An infinite trigonal-prismatic (1H) layer of SnSe₂, with a cell of 7.2 bohr and model ions

The sheet has two axes of 7.2 bohr at 120°, and each cell holds Sn at (0, 0, 0) and Se at (1/3, 2/3, 3.05), (1/3, 2/3, −3.05), given as two fractions of those axes and a height z in bohr. The atoms are clamped model ions, with Z = 4, r_c = 1.1 for Sn, and Z = 6, r_c = 0.85 for Se. They repel as point charges, and attract an electron by −Z[erf(2r/r_c + 2) + erf(2r/r_c − 2)]/2r. Electrons, N = 16 per cell, move in all of three-dimensional space with kinetic energy p²/2 and repulsion 1/r (atomic units). Bound the ground-state energy per cell, e, in the limit of large periodic supercells.

Bounds are rounded outwards (lower ones down, upper ones up). Gaps and percentages come from the printed numbers.

From below. Replace the repulsion by erf(r/s)/r with s = 1.6, which is smaller and has a positive Fourier transform. Its energy then lies above its tangent at any reference charge (Onsager). Neutralize each ion by Gaussian clouds ∝ exp(−r²/w²), with the charges Sn 4 (w = 2.5); Se 6 (w = 1.7). The electrons become independent, and a cloud of charge q adds q erf(r/√(w² + s²))/r to its ion's potential, which makes it short-ranged:

r | 0.5 | 1 | 2 | 3 | 4
Sn | 1.0 | −0.13 | −0.66 | −0.20 | −0.057
Se | 1.4 | −1.4 | −0.68 | −0.14 | −0.023

The constants per cell are −N/(s√π) = −5.642 for the electrons' self-energy, −16.392 for the clouds', and 1.015 from the leftover repulsions Σqq′ erfc(d/√(w² + w′² + s²))/d between sites at distance d. They come from these pairs, at unrounded d:

pair | d | number per cell | energy
Sn–Se | 5.156 | 6 | 0.923
Se–Se | 6.100 | 1 | 0.017
Sn–Sn | 7.200 | 3 | 0.058
Se–Se | 7.200 | 6 | 0.013
Sn–Se | 8.856 | 6 | 0.004
others | – | – | 0.0002

Neumann walls can only lower the levels, so cut space at a centred slab of thickness 16. Outside it the potential exceeds −0.0034, so nothing there lies below the Fermi level, −0.131. Each screened ion's potential is negative from the walls on, so adding its mirror images lowers the potential inside and makes it periodic. Those bands are certified with 2189 cosine and plane waves, where a Schur complement for the others costs 0.0067, and on 81 k-points, where concavity in k costs 0.033. With both allowances they sum to at least −5.223, and the occupied ones, with all but the farthest waves' part of that complement, are:

band | parity | near k = 0 | sampled range | electrons | energy
1 | even in z | −0.657 | −0.657 to −0.626 | 2 | −1.274
2 | odd in z | −0.619 | −0.619 to −0.597 | 2 | −1.209
3 | even in z | −0.331 | −0.364 to −0.331 | 2 | −0.700
4 | even in z | −0.173 | −0.275 to −0.173 | 2 | −0.502
5 | odd in z | −0.167 | −0.255 to −0.167 | 2 | −0.456
6 | even in z | −0.173 | −0.249 to −0.173 | 2 | −0.436
7 | odd in z | −0.133 | −0.206 to −0.133 | 2 | −0.333
8 | odd in z | −0.133 | −0.147 to −0.131 | 2 | −0.278
The energies total −5.188. Concavity, the farthest waves and rounding take off another 0.035.

From above. Take Bloch orbitals that vanish on the walls (2080 waves, periodic parts frozen around each of 25 k-points). Confining the electric field to the slab can only raise its energy (Thomson), which bounds the electrostatics by an Ewald sum over mirror images, whose cores only repel. The freezing damps exchange at separation r by no more than a factor 1 − (r/17)², and what lies beyond is negative and dropped.

trial state | kinetic | ions and Hartree ≤ | exchange ≤ | e ≤ | time
unpolarized | 7.323 | −24.560 | −4.490 | −21.72 | 48 s

The lower bound depends on the clouds as follows, each with its own s. The sums list the three constants in the order above, and gaps are relative to the trial state's exchange energy.

clouds | s | constants + bands | e ≥ | gap to −21.72, over 4.490 | time
points (w = 0) | 2.4 | −3.761 − 20.687 + 0.069 − 4.780 | −29.16 | 166% | 7 s
Sn 4 (w = 2.5); Se 6 (w = 1.7) | 1.6 | −5.642 − 16.392 + 1.015 − 5.223 | −26.25 | 101% | 11 s

At fixed clouds, s trades two losses, measured here in the best trial state: the dropped repulsion erfc(r/s)/r, mirror images included, and the energy of the density's fluctuations about its mean.

s | dropped repulsion | fluctuations | constants + bands | e ≥
0.72 | 0.399 | 8.39 | −12.538 − 18.688 + 0.567 − 1.201 | −31.86
1.1 | 0.942 | 4.41 | −8.206 − 17.802 + 0.706 − 2.231 | −27.54
1.6 | 2.00 | 2.32 | −5.642 − 16.392 + 1.015 − 5.223 | −26.25
2 | 3.10 | 1.53 | −4.514 − 15.212 + 1.396 − 8.401 | −26.74
2.4 | 4.39 | 1.08 | −3.761 − 14.070 + 1.929 − 11.905 | −27.81

The walls can also be moved in. The spreads are the electrons' uncertified rms z.

slab | potential outside ≥ | e ≥ (Neumann) | spread | e ≤ (Dirichlet) | spread
12 | −0.16 | −26.46 | some at the floor | −21.40 | 2.89
14 | −0.026 | −26.28 | 3.02 | −21.68 | 2.98
16 | −0.0034 | −26.25 | 3.00 | −21.72 | 3.01

So −26.25 ≤ e ≤ −21.72, a gap of 0.283 per electron. Per cell it is 101% of the trial exchange energy and 21% of the upper bound's size. Narrowing the slab to 12 costs 0.21 below and 0.32 above, and there the proved floor outside, which is not sharp, limits the Fermi level. At s = 1.6 the two losses make up 44.2% and 51.2% of the gap, and the band sum's allowances 0.9%, which leaves 3.7% for the rest.